A moment bootstrap for the t–J model on the star lattice at n = 3/4

Spin-½ electrons move on an infinite two-dimensional lattice with sites A, B, C, D, E and F in each cell, and the operators c are projected so that no site is doubly occupied. Each cell's bonds, with the far end's cell offset in brackets, are of two types:
  α (in triangles): A–B, A–C, B–C, D–E, D–F, E–F
  β (between triangles): A–D, E–B(1,0), F–C(0,1)
Each site has three bonds.

  H = Σ_bonds [−t T_ij + J(S_i·S_j − (1/4) n_i n_j)],

with T_ij = Σ_σ (c†_iσ c_jσ + h.c.), n_i = n_i↑ + n_i↓ and S_i the spin at i. Here t = 1 and J = 1.5. There are n = 3/4 electrons per site, or 9/2 per cell, and e is the ground-state energy per site. Which families of operators raise the lower bound on e most?

Bounds on e are rounded outwards (lower ones down, upper ones up), and a tiny safety margin can shift even round values. Gaps and percentages come from the rounded bounds.

For any operators O_a, the matrix ⟨O_a† O_b⟩ is positive semidefinite. The expectation values (moments) of a ground state averaged over the symmetries of H obey this. So the least energy of all symmetric moments that do, and that have the given density, is a lower bound, which a sum of squares certifies. Sites are named by position, so B10 is site B of cell (1,0). The equation of motion
  [c↑(A00), H] = −[c↑(B00) + c↑(C00) + c↑(D00)] − 0.375 [n(B00) + n(C00) + n(D00)] c↑(A00) + 0.75([S(B00) + S(C00) + S(D00)]·σ c(A00))↑ + 0.5 n(A00) [c↑(B00) + c↑(C00) + c↑(D00)] − (S(A00)·σ [c(B00) + c(C00) + c(D00)])↑
suggests which O to try, with σ the Pauli matrices.

Positive density matrices on single bonds, kept throughout, give e ≥ −1.8751. At that optimum the amplitudes g = ⟨c†_i↑ c_j↑⟩ around a site have Σg² = 3 × 0.125² ≈ 0.047, within Pauli's limit ⟨n↑⟩(1 − ⟨n↑⟩) = 0.375 × 0.625 ≈ 0.234. Operators are taken from windows: those of radius 0 to 6, counted in bonds, around the sites A00 B00 hold 2, 5, 10, 16, 26, 38 and 53 sites. Taking as O every c_i and c†_i in the largest window gains nothing at this precision. That optimum has Σg² = 3 × 0.125² ≈ 0.047. The site is empty, spin up or spin down with probabilities 0.250, 0.375 and 0.375, and Cauchy–Schwarz limits Σg² to 0.250 × 0.375 ≈ 0.094.

Upper bounds come from trial states. Uncorrelated sites, filled at random, have energy −81/256. A Fermi sea with one fixed spin direction on each site in a tripled cell (hardly any net spin, densities that differ by up to 0.52 on equivalent sites) gives e ≤ −0.8347. Separate strips holding 17/18 of the bonds, in matrix-product states of bond dimension 120, give e ≤ −1.2919. A gap is the distance from a lower bound to −1.2919, relative to the energy −81/256 + 1.2919 ≈ 0.9755 gained over the uncorrelated sites.

Each round now tries every remaining family and keeps the best. One-site operators fill the window of radius 3, and the others that of radius 2, which has 12 bonds. Here a pair i, j is a bond; a triple i, j, k is any three connected sites; l is two bonds from i; ñ_i = n_i − 2/3. Adjoints and all spin components are included. The 5-site ρ is the density matrix of the sites A00 D00 E00 F00 C01. A ground state also has ⟨[H, O]⟩ = 0, which is tried for number-conserving O of low degree whose equation needs no new moments. Trials above a size limit were skipped. Each entry is the rise of the rounded lower bound, in percent of the distance 0.5832 from −1.8751 to the upper bound, and 0 stands for anything under 0.05.
family | new moments at first | round 1 | round 2 | round 3 | round 4 | round 5
{n_i, S_i, c†_i c_j} | 148 | 51.2 | 0.5 | 0 | 0 | 0
c_i c_j | 33 | 0 | 0 | 0 | 0 | 0
ñ_i c_j | 179 | 1.7 | 0.1 | 0.6 | kept | kept
S_i c_j | 231 | 77.7 | 3.1 | kept | kept | kept
S_i S_j | 47 | 26.6 | 0 | 0 | 0 | 0
c†_i c_j c_k | 1046 | 1.6 | 1.0 | not tried | not tried | not tried
c†_i c_l | 45 | 0 | 0 | 0 | 0 | 0
c_i c_l | 28 | 0 | 0 | 0 | 0 | 0
S_i c_l | 213 | 0 | 0.2 | 0.4 | 0.5 | kept
S_i S_l | 36 | 0 | 0 | 0 | 0 | 0
5-site ρ | 280 | 83.7 | kept | kept | kept | kept
⟨[H, O]⟩ = 0 | 0 | no equations | no equations | no equations | 0.5 | 0.3
Once ñ_i c_j is in, the gain from ⟨[H, O]⟩ = 0 grows from 0% to 0.5%. Once S_i c_j is in, the gain from ñ_i c_j grows from 0.1% to 0.6%. Most of what S_i c_j offered in round 1 is also supplied by 5-site ρ. Most of what {n_i, S_i, c†_i c_j} offered in round 1 is also supplied by 5-site ρ.

In the ladder each row adds to those above it. The last columns are some uncertified means at one optimum. Sums and limits use their unrounded values.
added | moments | largest matrix | seconds for this solve alone | lower bound | gap | T_ij on α | S_i·S_j on α | T_ij on β | S_i·S_j on β | n_i n_j on β | Σg² | its Cauchy–Schwarz limit
bonds only | 7 | 2 | <0.1 | −1.8751 | 60% | 0.500 | −0.375 | 0.500 | −0.375 | 0.500 | 0.047 | 0.094
c_i | 68 | 53 | <0.1 | −1.8751 | 60% | 0.500 | −0.375 | 0.500 | −0.375 | 0.500 | 0.047 | 0.094
5-site ρ | 348 | 53 | 0.3 | −1.3870 | 9.7% | 0.467 | −0.221 | 0.374 | −0.150 | 0.528 | 0.036 | 0.094
S_i c_j | 557 | 77 | 0.7 | −1.3689 | 7.9% | 0.455 | −0.216 | 0.285 | −0.203 | 0.555 | 0.031 | 0.094
ñ_i c_j | 799 | 101 | 2 | −1.3654 | 7.5% | 0.454 | −0.215 | 0.281 | −0.203 | 0.553 | 0.031 | 0.094
S_i c_l | 1159 | 121 | 3 | −1.3622 | 7.2% | 0.452 | −0.217 | 0.276 | −0.200 | 0.555 | 0.030 | 0.094
⟨[H, O]⟩ = 0 | 1159 | 121 | 3 | −1.3603 | 7.0% | 0.445 | −0.213 | 0.286 | −0.208 | 0.553 | 0.030 | 0.094
A spin with three neighbours has Σ_j S_i·S_j ≥ −1.25. In the row 'c_i', a site holds a spin with probability 0.750, which allows −0.938, yet the sum is −1.125. The later rows respect this to 0.01.

From the bound −1.3603 after round 5, leaving out 5-site ρ costs 0.0232; S_i c_j costs 0.0228; c_i costs 0.0180; ñ_i c_j costs 0.0061; S_i c_l costs 0.0023; ⟨[H, O]⟩ = 0 costs 0.0019.

The gap 0.0684 of the best bound splits among the terms of H by the difference of their uncertified means:
term | coefficient per site | mean in the bound | in the best trial state | part of the gap
T_ij on α bonds | −1 | 0.445 | 0.462 | −0.017
S_i·S_j on α bonds | 1.5 | −0.213 | −0.225 | −0.018
n_i n_j on α bonds | −0.375 | 0.515 | 0.509 | 0.002
T_ij on β bonds | −0.5 | 0.286 | 0.203 | 0.042
S_i·S_j on β bonds | 0.75 | −0.208 | −0.128 | 0.060
n_i n_j on β bonds | −0.1875 | 0.553 | 0.556 | −0.001

Result: −1.3603 ≤ e ≤ −1.2919, a gap of 7.0%. The best mean-field energy found, −0.8347, is too high by 0.4572 to 0.5256.